Bounds on the spin states of two spin-3/2 ions bridged by a radical ligand

The cluster has seven orbitals and seven electrons, with model parameters in eV:
- ions A and B: orbitals d₁, d₂ and d₃ at ε = −10.3; U = 5, J = 0.8
- ligand L: orbital π at ε = −0.5; U = 3
Each atom has Σ εᵢnᵢ + U Σ nᵢ↑nᵢ↓, plus Kanamori's (U − 5J/2)nᵢnⱼ − 2J Sᵢ·Sⱼ + J(c†ᵢ↑c†ᵢ↓cⱼ↓cⱼ↑ + h.c.) for each pair of its orbitals. The hopping −t Σσ (c†ᵢσ cⱼσ + h.c.) has t = 0.2 for A(d₁)–L(π) and B(d₁)–L(π); t = 0.3 for A(d₁)–B(d₁).

E(S) is this finite model's lowest energy with total spin S, measured from −46.7 eV, the rounded minimum without hopping. Which spin is lowest, and how much of the Hilbert space does a proof need?

Bounds are rounded outwards (lower ones down, upper ones up, after a tiny safety margin that can shift even round values). Unless stated otherwise, differences and percentages come from the printed numbers.

Write n(s) for an atom with n electrons and spin s. The atomic multiplets used below are
- A and B: 2(1) at −18; 2(0) at −16.4; 3(3/2) at −23.1; 3(1/2) at −20.7; 4(1) at −21.6; 4(0) at −20
- L: 0(0) at 0; 1(1/2) at −0.5; 2(0) at 2

Sort the states of spin S into classes by the multiplet on each atom, merging classes that differ by a symmetry of the bond pattern. If a state's parts have lengths xₖ, then ⟨H⟩ ≥ Σ fₖxₖ² − 2Σ τₖₗxₖxₗ, where fₖ is class k's atomic energy and τₖₗ, for l < k, is the norm of the hopping between two classes. So this comparison matrix's lowest eigenvalue bounds E(S) from below. H also conserves the parity of the electron count in each of {A(d₁), L(π), B(d₁)}, A(d₂), A(d₃), B(d₂) and B(d₃), so each parity sector can have its own matrix, and E(S) is at least the least of their bounds. Numerically a lowest state lies in (odd, odd, odd, odd, odd) for S = 1/2 and 7/2. There the matrix has 13 classes for S = 1/2 and one class for S = 7/2. Hopping within a class lowers f by the amount shown.

class | A L B | f | τ to earlier rows, S = 1/2 | τ to earlier rows, S = 7/2 | x² at the bound, S = 1/2 | true weight
1 | 3(3/2) 1(1/2) 3(3/2) | 0 | – | – | 0.972 | 0.978
2 | 4(1) 0(0) 3(3/2) | 2 | 0.258 to 1, 0.100 within | no such state | 0.020 | 0.017
3 | 3(3/2) 1(1/2) 3(1/2) | 2.4 | 0.163 to 2 | no such state | 0.0005 | 0.00002
4 | 4(1) 0(0) 3(1/2) | 4.4 | 0.283 to 2, 0.231 to 3, 0.100 within | no such state | 0.0002 | 0.0001
5 | 3(1/2) 1(1/2) 3(1/2) | 4.8 | 0.200 to 4 | no such state | 0.00004 | 0.00001
6 | 4(0) 0(0) 3(1/2) | 6 | 0.300 to 4, 0.346 to 5, 0.300 within | no such state | <10⁻⁵ | <10⁻⁵
7 | 4(1) 1(1/2) 2(1) | 6.6 | 0.490 to 1, 0.200 to 2, 0.283 to 3, 0.200 to 4, 0.346 to 5 | no such state | 0.006 | 0.004
8 | 3(3/2) 2(0) 2(1) | 7.6 | 0.258 to 1, 0.163 to 3, 0.200 to 7, 0.100 within | no such state | 0.001 | 0.001
9 | 4(0) 1(1/2) 2(1) | 8.2 | 0.346 to 3, 0.245 to 5, 0.200 to 6 | no such state | <10⁻⁵ | <10⁻⁵
10 | 4(1) 1(1/2) 2(0) | 8.2 | 0.346 to 3, 0.200 to 4, 0.245 to 5 | no such state | <10⁻⁵ | <10⁻⁵
11 | 4(0) 1(1/2) 2(0) | 9.8 | 0.600 to 5, 0.200 to 6 | no such state | <10⁻⁵ | <10⁻⁵
12 | 3(1/2) 2(0) 2(1) | 10 | 0.231 to 3, 0.200 to 5, 0.200 to 7, 0.283 to 8, 0.200 to 9, 0.100 within | no such state | 0.00001 | <10⁻⁵
13 | 3(1/2) 2(0) 2(0) | 11.6 | 0.346 to 5, 0.200 to 10, 0.200 to 11, 0.300 to 12, 0.300 within | no such state | <10⁻⁵ | <10⁻⁵

With their entries unrounded, the matrices' lowest eigenvalues are at least −0.08562 and −0.00001. Next, keep all states below a cut in f. Alone they give an upper bound. Keeping their coupling to the rest, whose own block is replaced by floors from its comparison matrix, gives a lower bound. For S = 1/2 the cuts keep 2, 18, 104, 442 and 680 of 784 states. The last row is a verified diagonalization, and the others took 3.9 s in all.

method | E(1/2) | E(3/2) | E(5/2) | E(7/2)
classes by charge alone | ≥ −0.14210 | ≥ −0.14538 | ≥ −0.14352 | ≥ −0.00001
classes by multiplet | ≥ −0.08740 | ≥ −0.09309 | ≥ −0.08980 | ≥ −0.00001
classes by multiplet and parity | ≥ −0.08562 | ≥ −0.09122 | ≥ −0.08921 | ≥ −0.00001
cut at 1 eV | [−0.08559, 0.00001] | [−0.09120, 0.00001] | [−0.08918, 0.00001] | [−0.00001, 0.00001]
cut at 3 eV | [−0.08550, −0.03465] | [−0.09108, −0.04365] | [−0.06670, −0.05355] | [−0.00001, 0.00001]
cut at 6 eV | [−0.07229, −0.03500] | [−0.07185, −0.04393] | [−0.06670, −0.05355] | [−0.00001, 0.00001]
cut at 10 eV | [−0.07166, −0.07161] | [−0.07082, −0.07078] | [−0.06535, −0.06534] | [−0.00001, 0.00001]
cut at 16 eV | [−0.07166, −0.07165] | [−0.07082, −0.07081] | [−0.06535, −0.06534] | [−0.00001, 0.00001]
all states | [−0.071652, −0.071651] | [−0.070819, −0.070818] | [−0.065348, −0.065347] | [−0.000001, 0.000001]

For S = 1/2 the multiplet bound in the sector shown misses the last row's upper end by 0.013969 eV, or 19% of |E(1/2)|, which measures the gain from hopping. Making the true state's couplings between classes all negative accounts for 34% of the unrounded slack; that part is interference around loops of classes. The ground state is a doublet, and the quartet is 0.832 to 0.834 meV higher. Given its upper bound, the rows down to the cut at 10 eV already exclude the other spins shown. Comparing the bounds by multiplet and parity with each other would wrongly favour S = 3/2.

With every hopping scaled, the bound by multiplet and parity and a numerical eigenvector give these brackets.

factor | E(1/2) | E(3/2) | E(5/2) | E(7/2) | width/|E(1/2)|
0.25 | [−0.00501, −0.00452] | [−0.00520, −0.00433] | [−0.0051, −0.0037] | [−0.00001, 0.00001] | –
0.5 | [−0.0205, −0.0180] | [−0.0215, −0.0174] | [−0.0208, −0.0155] | [−0.00001, 0.00001] | 14%
1.5 | [−0.202, −0.159] | [−0.220, −0.160] | [−0.214, −0.152] | [−0.00001, 0.00001] | 27%
2 | [−0.376, −0.277] | [−0.418, −0.283] | [−0.396, −0.278] | [−0.00001, 0.00001] | 36%